Interstitial ordering on the stacked triangular lattice, with V₁, V₂ and W

The infinite stacked triangular lattice consists of the integer points (x, y, z), with metric R² = x² + xy + y² + 2z². Each site has an occupation n = 0 or 1, and H = Σ V nᵢnⱼ + Σ W nᵢnⱼnₖ, counting each pair once, with couplings labelled by symmetry class. The particles model guest atoms in the galleries of a layered host, ignoring any lower symmetry of the host. W acts on every image of the equilateral triangle (0,0,0), (1,0,0), (0,1,0) (2 per site).

class | R² | example | pairs per site
1 | 1 | (0,0,0) to (1,0,0) | 3
2 | 2 | (0,0,0) to (0,0,1) | 1

Bound the least energy per site E₀ at each filling θ from 0 to 1, for (V₁, V₂, W) = (6, 4, 3), (3, −1, −1), (12, 7, −7), (10, 3, −5) and (3, −1, −2).

With spatial averages θ = ⟨n⟩, P = ⟨nᵢnⱼ⟩ and T = ⟨nᵢnⱼnₖ⟩, the energy per site is E = 3V₁P₁ + V₂P₂ + 2WT. An inequality that holds in every state of a small cluster can be averaged over all the cluster's symmetry images. That makes it a linear constraint on these moments in any configuration, periodic or not. Below, a, b, c, … are the values on a cluster's sites, in order, and brackets give the classes of their pairs. Coexisting domains of two structures attain the chord between their points (θ, E). Kanamori's method proves a chord to be E₀ by writing E minus the chord as a sum of nonnegative terms.

For (6, 4, 3), E = 18P₁ + 4P₂ + 6T. A search of periodic cells suggests these structures, with moments (θ, P₁, P₂, T):
I: the empty lattice; (0, 0, 0, 0); E = 0
II: particles only where x − y − z ≡ 0 mod 3 (3-site cell); (1/3, 0, 0, 0); E = 0
III: particles only where y + z ≡ 0 mod 2 (2-site cell); (1/2, 1/6, 0, 0); E = 3
IV: vacancies only where x − y − z ≡ 0 mod 3 (3-site cell); (2/3, 1/3, 1/3, 0); E = 22/3
V: the full lattice; (1, 1, 1, 1); E = 28

Chord I–II is exact, as E = 18P₁ + 4P₂ + 6T ≥ 0.
On the equilateral triangle a (0,0,0), b (1,0,0), c (0,1,0) [all pairs in class 1], the integer N = a+b+c has ⟨N⟩ = 3θ and ⟨N²⟩ = 3θ + 6P₁, so (N−1)(N−2) ≥ 0 gives L₁ = 1 − 3θ + 3P₁ ≥ 0.
Chord II–III is exact, as E − (18θ − 6) = 6L₁ + 4P₂ + 6T ≥ 0.
On (0,0,0), (0,0,1) [in class 2], L₂ = ⟨(1−a)(1−b)⟩ = 1 − 2θ + P₂ ≥ 0.
Chord III–IV is exact, as E − (26θ − 10) = 6L₁ + 4L₂ + 6T ≥ 0.
On (0,0,0), (1,0,0) [in class 1], L₃ = ⟨(1−a)(1−b)⟩ = 1 − 2θ + P₁ ≥ 0.
On the equilateral triangle a (0,0,0), b (1,0,0), c (0,1,0) [all pairs in class 1; abc in T], ⟨a(1−b)(1−c) + b(1−a)(1−c) + c(1−a)(1−b)⟩ = 3θ − 6P₁ + 3T, so L₄ = θ − 2P₁ + T ≥ 0.
Chord IV–V is exact, as E − (62θ − 34) = 4L₂ + 30L₃ + 6L₄ ≥ 0.

So at chemical potential μ the ground state has θ = 1/3 for 0 < μ < 18, θ = 1/2 for 18 < μ < 26 and θ = 2/3 for 26 < μ < 62. A linear program at fixed θ also bounds E₀, starting from the range that the one-site moment leaves each term alone (Fréchet's inequalities). The table gives its bound at the θ of II, III and IV as larger clusters are admitted, and the worst gap there, relative to the 38/9 by which IV beats a random arrangement with the same θ, which has E = 104/9.

θ | 1/3 | 1/2 | 2/3 | gap
each term alone (Fréchet) | 0 | 0 | 22/3 | 71%
plus L on ≤ 3 sites | 0 | 3 | 22/3 | 0

For (3, −1, −1), E = 9P₁ − P₂ − 2T. The candidates are:
I: θ = 0, E = 0
VI: particles only where x − y ≡ 0 mod 3 (3-site cell); (1/3, 0, 1/3, 0); E = −1/3
VII: vacancies only where x − y ≡ 0 mod 3 (3-site cell); (2/3, 1/3, 2/3, 0); E = 7/3
V: θ = 1, E = 6

On the sites of L₂, L₅ = ⟨b(1−a)⟩ = θ − P₂ ≥ 0.
On the sites of L₄, ⟨ab(1−c) + ac(1−b) + bc(1−a)⟩ = 3P₁ − 3T, so L₆ = P₁ − T ≥ 0.
Chord I–VI is exact, as E + θ = L₅ + 2L₆ + 7P₁ ≥ 0.
On the sites of L₄, L₇ = ⟨(1−a)(1−b)(1−c)⟩ = 1 − 3θ + 3P₁ − T ≥ 0.
Chord VI–VII is exact, as E − (8θ − 3) = L₁ + L₅ + 2L₇ ≥ 0.
Chord VII–V is exact, as E − (11θ − 5) = 3L₃ + L₅ + 2L₇ ≥ 0.
So θ = 1/3 for −1 < μ < 8 and θ = 2/3 for 8 < μ < 11.

For (12, 7, −7), E = 36P₁ + 7P₂ − 14T. The candidates are:
I: θ = 0, E = 0
II: θ = 1/3, E = 0
III: θ = 1/2, E = 6
VIII: vacancies only where 2x − 2y + 3z ≡ 0, 2 mod 6 (6-site cell); (2/3, 1/2, 1/3, 1/2); E = 40/3
V: θ = 1, E = 29

Chord I–II is exact, as E = 14L₆ + 22P₁ + 7P₂ ≥ 0.
On a (0,0,0), b (1,0,0), c (0,1,0), d (0,0,1), e (1,0,1), f (0,1,1), add these lines, whose means follow the arrows:
  −(a + b + c + d + e + f) → −6θ
  ab + ac + bc + de + df + ef → 6P₁
  ad + be + cf → 3P₂
  −2(abc + def) → −4T
Over 2⁶ states the least sum is −2, so L₈ = 2 − 6θ + 6P₁ + 3P₂ − 4T ≥ 0.
Chord II–III is exact, as E − (36θ − 12) = 10L₇ + L₈ + 4P₂ ≥ 0.
Chord III–VIII is exact, as E − (44θ − 16) = 4L₂ + 10L₇ + L₈ ≥ 0.
Chord VIII–V is exact, as E − (47θ − 18) = 7L₂ + 3L₆ + 11L₇ ≥ 0.
So θ = 1/3 for 0 < μ < 36, θ = 1/2 for 36 < μ < 44 and θ = 2/3 for 44 < μ < 47.

For (10, 3, −5), E = 30P₁ + 3P₂ − 10T. The candidates are:
I: θ = 0, E = 0
II: θ = 1/3, E = 0
III: θ = 1/2, E = 5
V: θ = 1, E = 23

Chord I–II is exact, as E = 10L₆ + 20P₁ + 3P₂ ≥ 0.
Chord II–III is exact, as E − (30θ − 10) = 10L₇ + 3P₂ ≥ 0.
Chord III–V is exact, as E − (36θ − 13) = 3L₂ + 10L₇ ≥ 0.
So θ = 1/3 for 0 < μ < 30 and θ = 1/2 for 30 < μ < 36.

For (3, −1, −2), E = 9P₁ − P₂ − 4T. The candidates are:
I: θ = 0, E = 0
VI: θ = 1/3, E = −1/3
V: θ = 1, E = 4

Chord I–VI is exact, as E + θ = L₅ + 4L₆ + 5P₁ ≥ 0.
Chord VI–V is exact, as E − ((13/2)θ − 5/2) = L₅ + (3/2)L₆ + (5/2)L₇ ≥ 0.
So θ = 1/3 for −1 < μ < 13/2. At θ = 1/3 the linear program's bound, with Fréchet's inequalities always kept, drops from −1/3 to −2/3 without L₆. No other single L matters there.

The searches whose results were kept took 0.7 s.